Bounds on the lowest ²B₃u and ⁴B₁g levels of He₂H₃⁴⁺ (centred square, R = 1 bohr)

Three electrons move in the continuum around fixed nuclei: He(1), H(2), He(2) and H(3) go round a square, at a distance R from H(1) at its centre, where R = 1. In atomic units Ĥ = h₁ + h₂ + h₃ + 1/r₁₂ + 1/r₁₃ + 1/r₂₃, with h = −∇²/2 − 1/r_H(1) − 2/r_He(1) − 1/r_H(2) − 2/r_He(2) − 1/r_H(3). Energies omit the nuclear repulsion, 2·1/1 + 2·2/1 + 4·2/1.4142 + 1/2 + 4/2 ≈ 14.157. The point group is D2h, with H(1) at (0, 0, 0), He(1) at (1.00, 0, 0) and H(2) at (0, 1.00, 0) and the others placed by symmetry. In each of the sectors ²B₃u (transforming like x) and ⁴B₁g (transforming like xy), the levels are E₀ ≤ E₁ ≤ …, with each multiplet counted once. Enclose E₀.

Bounds are rounded outwards (lower ones and ρ down, upper ones up). Percentage gaps come from the printed numbers.

The simplest bound unites the centres. With the hydrogen-like g_A = −∇²/2 − 7/r_A, h = (1/7)g_H(1) + (2/7)g_He(1) + (1/7)g_H(2) + (2/7)g_He(2) + (1/7)g_H(3), so dropping the repulsion and filling each g's shells gives at least −55.125 for doublets (1s² 2s) and −36.75 for quartets (1s 2s 2p). The states of h below −1.28 are counted by the eigenvalues above 1 of its Birman–Schwinger kernel. Expanding that in 1925 Sturmians, with a bound on the rest, shows that eigenvalue number 28 is at most 0.976, so there are only 27: 7×ag + 5×b₃u + 4×b₂u + 4×b₁u + 2×b₁g + 2×b₂g + 2×b₃g + au. Gaussian orbitals |i⟩ approximate those, and 2×b₂u + 4×ag + 2×b₃u + b₁u + b₁g + b₂g + b₃g more allow for correlation. Bounds on their residuals prove h ≥ Σ eᵢ|i⟩⟨i| − 1.28(1 − P), where P projects on all 39. These are the main ones used below, with their radius about the centre of charge, their mean inverse distance from each kind of centre (which shows where they sit) and their e:

orbital | √⟨r²⟩ | ⟨1/r_H(1)⟩ | ⟨1/r_He(1)⟩ | ⟨1/r_H(2)⟩ | e
1ag | 0.926 | 1.55 | 1.15 | 0.91 | −6.161
1b₃u | 1.18 | 1.00 | 1.42 | 0.72 | −5.126
1b₂u | 1.28 | 0.96 | 0.73 | 1.11 | −4.051
2ag | 1.35 | 1.07 | 1.14 | 0.81 | −3.569
1b₁u | 1.4 | 0.90 | 0.71 | 0.70 | −3.435
3ag | 1.8 | 0.88 | 0.62 | 0.75 | −2.922
1b₁g | 1.8 | 0.66 | 0.67 | 0.64 | −2.591
1b₂g | 1.9 | 0.63 | 0.65 | 0.54 | −2.437
2b₃u | 2.4 | 0.53 | 0.59 | 0.46 | −2.264
2b₂u | 2.6 | 0.53 | 0.45 | 0.54 | −2.034
3b₂u | 2.5 | 0.48 | 0.50 | 0.51 | −1.665

Without repulsion a configuration has its bare energy, the sum of its e. Bazley's projection restores part of the repulsion: by Cauchy–Schwarz, 1/r₁₂ is at least the operator that is (Q r₁₂ Q)⁻¹ on a set Q of orbital pairs and 0 elsewhere. One use of it is to split Ĥ into pairs, as half the sum of hᵢ + hⱼ + 2/rᵢⱼ. Each term is then above −10.027 (³B₃u) as a triplet and −10.518 (¹Ag) as a singlet. That gives (3/4)(−10.027 − 10.518) ≥ −15.409 for doublets, which have on average 3/2 pairs of each kind, and (3/2)(−10.027) ≥ −15.041 for quartets, whose three pairs are all triplets. With the three projected repulsions kept together, a state with an electron outside P is only known to lie above the other two electrons' bound plus that electron's −1.28. That is a ceiling on the bounds, at −11.361 − 1.28 = −12.641 for doublets and −10.642 − 1.28 = −11.922 for quartets. With all pairs in Q, the sectors with the lowest bounds are:

sector | lowest configuration | bare | configurations | E₀ ≥
²B₃u | (1ag)² 1b₃u | −6.161 − 6.161 − 5.126 = −17.448 | 2650 | −14.970
²Ag | 1ag (1b₃u)² | −6.161 − 5.126 − 5.126 = −16.413 | 2762 | −14.055
²B₂u | (1ag)² 1b₂u | −6.161 − 6.161 − 4.051 = −16.373 | 2570 | −14.006
²B₁u | (1ag)² 1b₁u | −6.161 − 6.161 − 3.435 = −15.757 | 2470 | −13.482
²B₁g | 1ag 1b₃u 1b₂u | −6.161 − 5.126 − 4.051 = −15.338 | 2458 | −13.245
⁴B₁g | 1ag 1b₃u 1b₂u | −6.161 − 5.126 − 4.051 = −15.338 | 1172 | −13.375
⁴B₃u | 1ag 1b₃u 2ag | −6.161 − 5.126 − 3.569 = −14.856 | 1192 | −12.902
⁴B₂g | 1ag 1b₃u 1b₁u | −6.161 − 5.126 − 3.435 = −14.722 | 1124 | −12.821
⁴B₂u | 1ag 1b₃u 1b₁g | −6.161 − 5.126 − 2.591 = −13.878 | 1171 | −12.149
⁴B₁u | 1ag 1b₃u 1b₂g | −6.161 − 5.126 − 2.437 = −13.724 | 1140 | −12.027

The next bare energies in ²B₃u are 1ag 1b₃u 2ag at −14.856, (1ag)² 2b₃u at −14.586 and 1ag 1b₃u 3ag at −14.209. The next bare energies in ⁴B₁g are 1ag 1b₃u 2b₂u at −13.321, 1ag 1b₃u 3b₂u at −12.952 and 1b₃u 1b₂u 2ag at −12.746. With Q limited to pairs of the lowest orbitals (35 s in all), the ceiling and the first two levels' bounds are:

orbitals | ²B₃u ceiling | E₀ ≥ | E₁ ≥ | ⁴B₁g ceiling | E₀ ≥ | E₁ ≥
2 | −12.733 | −15.196 | −14.267 | −11.977 | −14.749 | −12.748
3 | −12.724 | −15.186 | −14.267 | −11.977 | −13.524 | −12.732
4 | −12.713 | −15.131 | −13.698 | −11.955 | −13.503 | −12.710
6 | −12.686 | −15.100 | −13.671 | −11.948 | −13.484 | −12.703
9 | −12.685 | −15.089 | −13.670 | −11.946 | −13.456 | −12.701
13 | −12.679 | −15.066 | −13.117 | −11.940 | −13.434 | −12.326
27 | −12.671 | −15.045 | −12.788 | −11.935 | −13.420 | ceiling
33 | −12.651 | −15.013 | −12.763 | −11.930 | −13.397 | ceiling
39 | −12.641 | −14.970 | −12.734 | −11.922 | −13.375 | ceiling

For a normalized ψ of K symmetrized correlated Gaussians, λ = ⟨Ĥ⟩ is an upper bound and r = (Ĥ − λ)ψ is the residual. If λ < ρ ≤ E₁, then (Ĥ − E₀)(Ĥ − ρ) ≥ 0, which gives Temple's E₀ ≥ λ − ‖r‖²/(ρ − λ). Even with half its kinetic energy, h is certified to stay above −8.3. So with T the electrons' kinetic energy and any s > 0, Ĥ + c ≥ (T + s)/2 for c = 24.9 + s/2. Dividing the product by Ĥ + c discounts the residual's short wavelengths, and gives the weighted bound E₀ ≥ λ − μ(ρ + c)/(ρ − λ) for a certified μ ≥ 2⟨r|(T + s)⁻¹|r⟩. Both norms are rounded up far enough to cover the rounding of λ.

²B₃u has ρ = −12.734, s = 5 and c = 27.4:

K | λ | ‖r‖² | μ | Temple's bound | weighted bound | seconds
2 | −14.613 | 12.3 | 0.392 | −21.16 | −17.673 | 0.2
4 | −14.732 | 10.9 | 0.254 | −20.19 | −16.597 | 0.4
8 | −14.820 | 7.24 | 0.118 | −18.30 | −15.650 | 1.0
16 | −14.865 | 4.61 | 0.0435 | −17.03 | −15.165 | 3.2
32 | −14.881 | 2.68 | 0.0156 | −16.13 | −14.988 | 9.8
64 | −14.8867 | 1.64 | 0.00466 | −15.649 | −14.9185 | 38
128 | −14.88843 | 0.859 | 0.00127 | −15.288 | −14.89708 | 130

In the last row ρ − λ = 2.15443, so the weighted bound subtracts 0.00127·14.666/2.15443 ≤ 0.00865.

⁴B₁g has ρ = −11.922, s = 5 and c = 27.4:

K | λ | ‖r‖² | μ | Temple's bound | weighted bound | seconds
2 | −13.130 | 10.2 | 0.309 | −21.58 | −17.090 | 0.1
4 | −13.245 | 7.15 | 0.149 | −18.65 | −14.989 | 0.3
8 | −13.306 | 5.14 | 0.0713 | −17.02 | −14.104 | 0.7
16 | −13.334 | 2.90 | 0.0257 | −15.39 | −13.616 | 2.1
32 | −13.3451 | 1.88 | 0.00906 | −14.67 | −13.4437 | 6.9
64 | −13.3485 | 1.02 | 0.00239 | −14.064 | −13.3745 | 32
128 | −13.34938 | 0.690 | 0.000641 | −13.833 | −13.35634 | 140

In the last row ρ − λ = 1.42738, so the weighted bound subtracts 0.000641·15.478/1.42738 ≤ 0.00696.

Here are the lower bounds together. In brackets is each one's gap to the best upper bound, relative to the ionization energy (the ion's ground energy, from a separate trial function, less this level's upper bound: −11.323 + 14.888 = 3.565 for ²B₃u) and the mean electron repulsion (1.902 for ⁴B₁g).

method | ²B₃u | ⁴B₁g
united centres | −55.125 (1129%) | −36.75 (1230%)
bare | −17.448 (72%) | −15.338 (105%)
pairs | −15.409 (15%) | −15.041 (89%)
Bazley, 39 orbitals | −14.970 (2.3%) | −13.375 (1.3%)
Temple | −15.288 (11%) | −13.833 (25%)
weighted | −14.89708 (0.24%) | −13.35634 (0.37%)
E₀ ∈ | [−14.89708, −14.88843] | [−13.35634, −13.34938]

⁴B₁g − ²B₃u is in [1.53209, 1.54770], and the first row whose bound on ⁴B₁g proves that order is "Bazley, 39 orbitals". Adding at least 14.156 for the centres puts ²B₃u above −0.742, at least 4.105 above separated ground-state He + He⁺ + H⁺ + H⁺ + H⁺ (at most −(2 − 5/16)² − 2 ≤ −4.847, by a screened 1s² trial function). Adding at least 14.156 for the centres puts ⁴B₁g above 0.799, at least 5.299 above separated ground-state He⁺ + He⁺ + H + H⁺ + H⁺ (−2 − 2 − 1/2 = −4.5). The lowest doublet is ²B₃u, as the same methods give ²Ag ≥ −14.055, ²B₂u ≥ −14.006, ²B₁u ≥ −13.482 and at least −13.245 in every other sector. The lowest quartet is ⁴B₁g, as the same methods give ⁴B₃u ≥ −12.902, ⁴B₂g ≥ −12.821, ⁴B₂u ≥ −12.149 and at least −12.027 in every other sector. The last trial functions have these means, which are not bounds (Σ runs over the electrons or their pairs, and equivalent centres are averaged):

state | kinetic energy | r₁₂ | Σ1/rᵢⱼ | Σ1/r_H(1) | Σ1/r_He(1) | Σ1/r_H(2)
²B₃u | 5.943 | 1.57 | 2.395 | 3.766 | 3.624 | 2.482
⁴B₁g | 6.271 | 1.79 | 1.902 | 3.264 | 3.242 | 2.646